Ground-state bootstrap of a star of double wells

On the whole of ℝ⁴, with ħ = 1, H = ½(p_x² + p_y² + p_z² + p_w²) + V and
  V = −0.5(x² + y² + z² + w²) + 0.1(x⁴ + y⁴ + z⁴ + w⁴) + 0.25[(x − w)² + (x − y)² + (x − z)²].
Bound the ground energy E₀ on both sides.

Bounds, including derived ones, are rounded outwards (lower ones down, upper ones up). Widths, growth factors and percentages come from the printed numbers.

Expanded, V = 0.1x⁴ + 0.1y⁴ + 0.1z⁴ + 0.1w⁴ + 0.25x² − 0.5xy − 0.5xz − 0.5xw − 0.25y² − 0.25z² − 0.25w². The ground state is invariant under (x, y, z, w) → (−x, −y, −z, −w), (z, w) → (w, z) and (y, z) → (z, y). The partial derivatives of V are
  V_x = 0.4x³ + 0.5x − 0.5y − 0.5z − 0.5w
  V_y = 0.4y³ − 0.5x − 0.5y
  V_z = 0.4z³ − 0.5x − 0.5z
  V_w = 0.4w³ − 0.5x − 0.5w
Stationarity, ⟨[H, O]⟩ = 0, gives
  O = xp_x: ⟨p_x²⟩ = 0.4⟨x⁴⟩ + 0.5⟨x²⟩ − 0.5⟨xy⟩ − 0.5⟨xz⟩ − 0.5⟨xw⟩
  O = yp_y: ⟨p_y²⟩ = 0.4⟨y⁴⟩ − 0.5⟨xy⟩ − 0.5⟨y²⟩
  O = xp_y − yp_x: −0.4⟨x³y⟩ + 0.4⟨xy³⟩ − 0.5⟨x²⟩ − ⟨xy⟩ + 0.5⟨y²⟩ + 0.5⟨yz⟩ + 0.5⟨yw⟩ = 0
  O = xp_z − zp_x: −0.4⟨x³z⟩ + 0.4⟨xz³⟩ − 0.5⟨x²⟩ − ⟨xz⟩ + 0.5⟨yz⟩ + 0.5⟨z²⟩ + 0.5⟨zw⟩ = 0
  O = xp_w − wp_x: −0.4⟨x³w⟩ + 0.4⟨xw³⟩ − 0.5⟨x²⟩ − ⟨xw⟩ + 0.5⟨yw⟩ + 0.5⟨zw⟩ + 0.5⟨w²⟩ = 0
So E₀ = ⟨ε⟩, with ε = 0.3x⁴ + 0.3y⁴ + 0.3z⁴ + 0.3w⁴ + 0.5x² − xy − xz − xw − 0.5y² − 0.5z² − 0.5w².

Every state has ⟨O†O⟩ ≥ 0, and the ground state also has ⟨O†[H, O]⟩ ≥ 0, as O cannot lower its energy. For O = ∂_x + W, with a polynomial W, these are ⟨P⟩ ≥ 0 and ⟨N⟩ ≥ 0, where
  P = xV_x + W² − W_x, N = ½V_xx − 2WV_x + 0.5|∇W|², and likewise in the other variables.

From below:
  O = ∂_x + 1.1x − 0.3y − 0.3z − 0.3w: P₁ = 0.4x⁴ + 1.71x² − 1.16xy − 1.16xz − 1.16xw + 0.09y² + 0.18yz + 0.18yw + 0.09z² + 0.18zw + 0.09w² − 1.1
  O = ∂_y − 0.3x + 0.6y − 0.1z − 0.1w: P₂ = 0.4y⁴ + 0.09x² − 0.86xy + 0.06xz + 0.06xw − 0.14y² − 0.12yz − 0.12yw + 0.01z² + 0.02zw + 0.01w² − 0.6
  O = ∂_z − 0.3x − 0.1y + 0.6z − 0.1w: P₃ = 0.4z⁴ + 0.09x² + 0.06xy − 0.86xz + 0.06xw + 0.01y² − 0.12yz + 0.02yw − 0.14z² − 0.12zw + 0.01w² − 0.6
  O = ∂_w − 0.3x − 0.1y − 0.1z + 0.6w: P₄ = 0.4w⁴ + 0.09x² + 0.06xy + 0.06xz − 0.86xw + 0.01y² + 0.02yz − 0.12yw + 0.01z² − 0.12zw − 0.14w² − 0.6
  ε − 0.5P₁ − 0.5P₂ − 0.5P₃ − 0.5P₄ = 0.1x⁴ + 0.1y⁴ + 0.1z⁴ + 0.1w⁴ − 0.49x² − 0.05xy − 0.05xz − 0.05xw − 0.485y² + 0.02yz + 0.02yw − 0.485z² + 0.02zw − 0.485w² + 1.45
This is −1.2 plus a sum of squares, whose exact Gram matrix has size 11.
Hence E₀ ≥ −1.2.

From above:
  O = ∂_x + 1.1x − 0.1y − 0.1z − 0.1w: N₅ = −0.88x⁴ + 0.08x³y + 0.08x³z + 0.08x³w − 0.5x² + 1.2xy + 1.2xz + 1.2xw − 0.1y² − 0.2yz − 0.2yw − 0.1z² − 0.2zw − 0.1w² + 0.87
  O = ∂_y − 0.1x + 1.2y: N₆ = 0.08xy³ − 0.96y⁴ − 0.1x² + 1.1xy + 1.8y² + 0.475
  O = ∂_z − 0.1x + 1.2z: N₇ = 0.08xz³ − 0.96z⁴ − 0.1x² + 1.1xz + 1.8z² + 0.475
  O = ∂_w − 0.1x + 1.2w: N₈ = 0.08xw³ − 0.96w⁴ − 0.1x² + 1.1xw + 1.8w² + 0.475
  −ε − 0.49N₅ − 0.35N₆ − 0.35N₇ − 0.35N₈ = 0.1312x⁴ − 0.0392x³y − 0.0392x³z − 0.0392x³w − 0.028xy³ − 0.028xz³ − 0.028xw³ + 0.036y⁴ + 0.036z⁴ + 0.036w⁴ − 0.15x² + 0.027xy + 0.027xz + 0.027xw − 0.081y² + 0.098yz + 0.098yw − 0.081z² + 0.098zw − 0.081w² − 0.92505
This is −1.33 plus a sum of squares, whose exact Gram matrix has size 11.
Hence E₀ ≤ 1.33.

Give weight 1 to x, y, z and w and weight 2 to each momentum. Both conditions, for all O up to a total weight, and stationarity, for products of two such O, form a semidefinite program in the moments. Its least and greatest ⟨H⟩ bound E₀, and its duals are checked exactly. The width between the bounds is relative to the zero-point energy, E₀ − min V ≈ 2.88.

constraints | free moments | lower | upper | width | seconds
⟨V⟩ with position moments only | 15 | −2.5001 | none | — | 0.04
weight 2, without ⟨O†[H, O]⟩ ≥ 0 | 14 | −1.07 | none | — | 0.06
weight 2 (19 operators) | 14 | −1.07 | 1.24 | 0.80 | 0.1
weight 3 (55 operators) | 42 | 0.311 | 0.78 | 0.16 | 0.8
weight 4 (140 operators) | 101 | 0.3770 | 0.468 | 0.032 | 10

Trial states give E₀ ≤ 0.465 (Hartree product) and E₀ ≤ 0.3823 (26 oscillator states a variable).

With constraints left out at weight 3, each bound's distance from the opposite end of the best interval, [0.3770, 0.3823], grows by the factor in brackets:

restriction | lower | upper
no O above weight 2 mixes variables | 0.20 (×2.6) | 0.79 (×1.0)
⟨O†O⟩ only without momenta | −1.57 (×27) | 1.10 (×1.8)
⟨O†[H, O]⟩ ≥ 0 only to weight 2, stationarity kept | −1.07 (×20) | 1.24 (×2.1)
no O of weight 3 acts on x | 0.07 (×4.4) | 0.80 (×1.0)
no O of weight 3 acts on y, z or w | −0.76 (×16) | 1.14 (×1.9)

The same constraints bound other means. The further columns are uncertified.

mean of | certified at weight 3 | a loose optimum at weight 2, without ⟨O†[H, O]⟩ ≥ 0 | Hartree product state
x² | [0.7, 1.9] | 2.42 | 1.72
y² | [0.92, 1.88] | 2.54 | 1.75
xy | [0.3, 1.5] | 2.01 | 1.34
zw | [0.08, 1.5] | 1.85 | 1.28
x⁴ | [1.5, 5.4] | 5.84 | 4.82
p_x² | [0.52, 0.81] | 0.53 | 0.78

The covariance of x and y is in [0.3, 1.5], so they are correlated. A Gaussian with variances 0.31, 0.39, 0.39 and 0.39, centred at (1.2, 1.2, 1.2, 1.2), gives E₀ ≤ 0.544, above the best upper bound by 5.6% of the zero-point energy. The harmonic approximation min V + ½Σω, with min V ≈ −2.5 and ω ≈ 1.41, 1.58, 1.58, 2, gives 0.785, which is provably too high.